Certifying the spin gap of a C₈H₈ hydrocarbon with one triangle in the Pariser–Parr–Pople model

The molecule is C₈H₈, with the SMILES C=CC1=C(C=C)C1=C. Its eight carbons, numbered in that order, have one π orbital each, and the eight bonds are 1–2–3–4–5–6, 7–8, 3–7 and 4–7. The Hamiltonian is H = −Σ tᵢⱼhᵢⱼ + U Σ nᵢ↑nᵢ↓ + Σ Vᵢⱼ(nᵢ − 1)(nⱼ − 1), where hᵢⱼ = Σσ (c†ᵢσ cⱼσ + h.c.) hops along a bond. The hopping tᵢⱼ is 2.2 eV on 2–3, 3–7, 4–5 and 4–7, and 2.6 eV on the other bonds, with U = 8 eV. The geometry is idealized as flat, with bonds of 1.4 Å, regular rings, radial bonds from the rings and 120° angles in the chains; 1–2–3–4 and 3–4–5–6 are trans. The last sum has each pair of atoms once. At r Å apart, Vᵢⱼ is the screened form U/(2√(1 + 0.6117r²)) rounded to 0.01 eV, which at the shortest distances gives 2.70 eV at 1.40 Å, 1.87 eV at 2.42 Å and 1.71 eV at 2.70 Å.

For eight π electrons in this finite lattice model, E(S) is the lowest energy with total spin S. Which spin lies lowest, and by how much?

Bounds are rounded outwards (lower ones down, upper ones up). Gaps and percentages come from the rounded numbers.

The Hückel levels are −5.763, −3.062, −2.600, −0.774, 1.323, 2.600, 3.938 and 4.340 eV, so eight free electrons close a shell below a gap of 2.097 eV. Atom by atom, the frontier orbitals are (0.34, 0.10, −0.36, −0.36, 0.10, 0.34, 0.20, 0.67) at −0.774 eV and (0.50, −0.25, −0.44, 0.44, 0.25, −0.50, 0, 0) at 1.323 eV. The odd ring on atoms 3, 4 and 7 puts the graph outside Lieb's theorem. The table has the first four of the five possible spins.

S | multiplets | free electrons | E(S) ≤ (numerical eigenvector)
0 | 1,764 | −24.40 | −15.436
1 | 2,352 | −22.30 | −13.959
2 | 720 | −17.10 | −10.406
3 | 63 | −10.10 | −6.205

The trial states suggest Δ = E(1) − E(0) ≈ 1.477 eV, but a positive lower bound on Δ needs a lower bound on E(1) above −15.436 eV. We minimize ⟨H⟩ over moments for which ⟨A†B⟩ is a positive semidefinite matrix, and verify the dual solution in interval arithmetic. The sector enters as ⟨A†Z⟩ = 0 for Z = Σnᵢ − 8 and the total Sᶻ − S and S⁺, which annihilate a multiplet's top state. Moments are averaged over the symmetry (1↔6, 2↔5, 3↔4). Rung 0 draws A and B from 1, cᵢσ, nᵢ, nᵢ↑nᵢ↓, cᵢ↑cᵢ↓ and the spins Sᵢ, and each later rung adds a family, all together with adjoints, spin-rotated images and i ↔ j.

rung | added | moments | seconds | E(0) ≥ | E(1) ≥ | Δ ≥ | Δ ≤
0 | – | 119 and 214 | 0.2 | −23.873 | −22.108 | −6.672 | 9.914
1 | nᵢ↓cᵢ↑ on the 8 atoms | 164 and 304 | 0.3 | −16.885 | −15.520 | −0.084 | 2.926
2 | c†c and cc on all 28 pairs (the D, Q and G conditions) | 731 and 1804 | 22 | −15.602 | −14.131 | 1.305 | 1.643
3 | Sᶻᵢcⱼ↑ + S⁻ᵢcⱼ↓ on the 8 bonds | 829 and 2003 | 25 | −15.565 | −14.101 | 1.335 | 1.606
4 | nᵢcⱼ↑ on the 8 bonds | 1002 and 2358 | 29 | −15.546 | −14.083 | 1.353 | 1.587
5 | c†ⱼ↓cᵢ↑cᵢ↓ on the 8 bonds | 1244 and 2842 | 39 | −15.511 | −14.060 | 1.376 | 1.552
6 | Sᶻᵢcₖ↑ + S⁻ᵢcₖ↓ on the 8 pairs i, k two bonds apart | 1539 and 3498 | 61 | −15.492 | −14.046 | 1.390 | 1.533

Rung 2 is the first to prove Δ > 0, and the last bracket is 9.7% as wide as the expected gap. For the other spins, rung 1 without the condition on S⁺ gives E(S) ≥ −12.087 eV for all S ≥ 2. So the ground state is a singlet, and these bounds put every other spin at least 1.390 eV higher. Here the sectors are small enough for verified Cholesky factorizations of H − E. With the numerical eigenvectors they give −15.4363 ≤ E(0) ≤ −15.4362 eV and −13.9594 ≤ E(1) ≤ −13.9593 eV, so 1.4768 ≤ Δ ≤ 1.4770 eV. The differences of each rung's two lower bounds, 1.365, 1.471, 1.464, 1.463, 1.451 and 1.446 eV from rung 1 on, are only estimates. At rung 3, a rotation-invariant mixture with only ⟨S²⟩ ≥ 2 has 829 moments and gives E(1) ≥ −14.772 eV, a loss of 0.671 eV. Keeping Sᶻ = 1 but dropping the condition on S⁺ gives −14.103 eV, a loss of 0.002 eV.

Some uncertified moments at rung 6, beside the symmetry-averaged trial states', are:

moment | S = 0, optimum | S = 0, trial | S = 1, optimum | S = 1, trial
⟨Sᶻ₁⟩ | 0.000 | 0.000 | 0.227 | 0.227
⟨Sᶻ₂⟩ | 0.000 | 0.000 | −0.027 | −0.037
⟨Sᶻ₃⟩ | 0.000 | 0.000 | 0.214 | 0.226
⟨Sᶻ₇⟩ | 0.000 | 0.000 | −0.069 | −0.079
⟨Sᶻ₈⟩ | 0.000 | 0.000 | 0.242 | 0.246
⟨h₁₂⟩ | 1.648 | 1.667 | 1.355 | 1.378
⟨h₂₃⟩ | 0.712 | 0.687 | 1.044 | 1.040
⟨h₃₄⟩ | 1.447 | 1.475 | 0.576 | 0.540
⟨h₃₇⟩ | 0.560 | 0.547 | 0.813 | 0.817
⟨h₇₈⟩ | 1.645 | 1.661 | 1.348 | 1.361
electrons per orbital at −2.600 | 1.900 | 1.900 | 1.857 | 1.867
electrons per orbital at −0.774 | 1.796 | 1.815 | 1.054 | 1.043
electrons per orbital at 1.323 | 0.175 | 0.157 | 0.941 | 0.946
electrons per orbital at 2.600 | 0.113 | 0.110 | 0.145 | 0.135